A ring of 22 squares around 1/4 of a flux quantum

A B C D · · ·
E ○ F G H · ·
I ○ ○ ○ J K ·
L M ○ N O P Q
R S T U V · ·

A flux f = 1/4 threads the hole ○, and the lettered unit squares are field-free, with Neumann walls. Bound the lowest eigenvalue λ₁ of the continuum magnetic Laplacian.

Bounds, including those on the difference between two levels, are rounded outwards (lower ones down, upper ones up). Gaps and that difference come from the printed bounds.

For an upper bound, let ψ have constant modulus, and let its phase change only across the strips from the hole to the outside: B, E, I and T of length 1; CF, DG, JK, LM, MS and NU of length 2; FGH of length 3; NOPQ of length 4. They cross at right angles in F, G, M and N, and add like resistors, to Σ1/length = 91/12, so λ₁ ≤ (π/2)²/(22×91/12) ≤ 0.0148.

From below, split ψ into its means on the squares and a remainder, which costs at least π². That gives 1/λ₁ ≤ 1/a + 1/π², where a is the lowest level of the squares' graph Laplacian, with the phase π/2 on ST. Less 0.00868, that matrix has these Gaussian pivots:

square | neighbours | diagonal | pivot
A | B E | 1.99132 | 1.991
B | A C | 1.99132 | 1.489
C | B D F | 2.99132 | 2.320
D | C G | 1.99132 | 1.560
E | A I | 1.99132 | 1.257
F | C G | 1.99132 | 1.414
G | D F H | 2.99132 | 1.166
H | G J | 1.99132 | 1.134
I | E L | 1.99132 | 1.115
J | H K O | 2.99132 | 2.087
K | J P | 1.99132 | 1.512
L | I M R | 2.99132 | 2.082
M | L S | 1.99132 | 1.511
N | O U | 1.99132 | 1.991
O | J N P V | 3.99132 | 2.853
P | K O Q | 2.99132 | 1.719
Q | P | 0.99132 | 0.409
R | L S | 1.99132 | 1.353
S | M R T | 2.99132 | 1.039
T | S U | 1.99132 | 1.029
U | N T V | 2.99132 | 1.349
V | O U | 1.99132 | 0.00017

All 22 are positive, so a > 0.00868 and λ₁ ≥ 0.00867. On Crouzeix–Raviart triangles of diameter h:

h | edges | Liu's bound | linear Ritz | gap/Ritz | time
1 | 150 | 0.0096 | 0.0121 | 21% | 20 ms
1/2 | 564 | 0.01021 | 0.01117 | 8.6% | 40 ms
1/4 | 2184 | 0.01047 | 0.01085 | 3.5% | 70 ms
1/8 | 8592 | 0.01057 | 0.01073 | 1.5% | 0.3 s

Given Liu's bound on a higher level, Lehmann–Goerisch with quartic elements encloses two.

f | graph bound | given | λ₁ | λ₂ | strips' bound
1/10 | 0.00139 | λ₃ ≥ 0.197 | 0.001724 to 0.001725 | 0.1374 to 0.1375 | 6π²/25025 ≤ 0.00237
1/5 | 0.00557 | λ₃ ≥ 0.225 | 0.006855 to 0.006856 | 0.1115 to 0.1116 | 24π²/25025 ≤ 0.00947
1/4 | 0.00867 | λ₃ ≥ 0.239 | 0.01065 to 0.01066 | 0.09922 to 0.09924 | 3π²/2002 ≤ 0.0148
3/10 | 0.0123 | λ₃ ≥ 0.252 | 0.01520 to 0.01521 | 0.08760 to 0.08761 | 54π²/25025 ≤ 0.0213
2/5 | 0.0212 | λ₃ ≥ 0.271 | 0.02603 to 0.02604 | 0.06724 to 0.06725 | 96π²/25025 ≤ 0.0379
9/20 | 0.0257 | λ₃ ≥ 0.277 | 0.03128 to 0.03129 | 0.05958 to 0.05960 | 243π²/50050 ≤ 0.0480
1/2 | 0.0280 | λ₃ ≥ 0.279 | 0.03384 to 0.03385 | 0.05622 to 0.05623 | 6π²/1001 ≤ 0.0592

At f = 1/2 they avoid crossing by 0.0223 to 0.0224, and the lower quartic state has these probabilities, in percent and uncertified:

0.4 1.5 3.2 4.3   ·   ·   ·
0.1   ○ 3.9 4.9 6.2   ·   ·
0.5   ○   ○   ○ 7.3 7.9   ·
1.6 2.3   ○ 7.1 7.6 8.2 8.7
2.4 3.1 4.8 6.6 7.4   ·   ·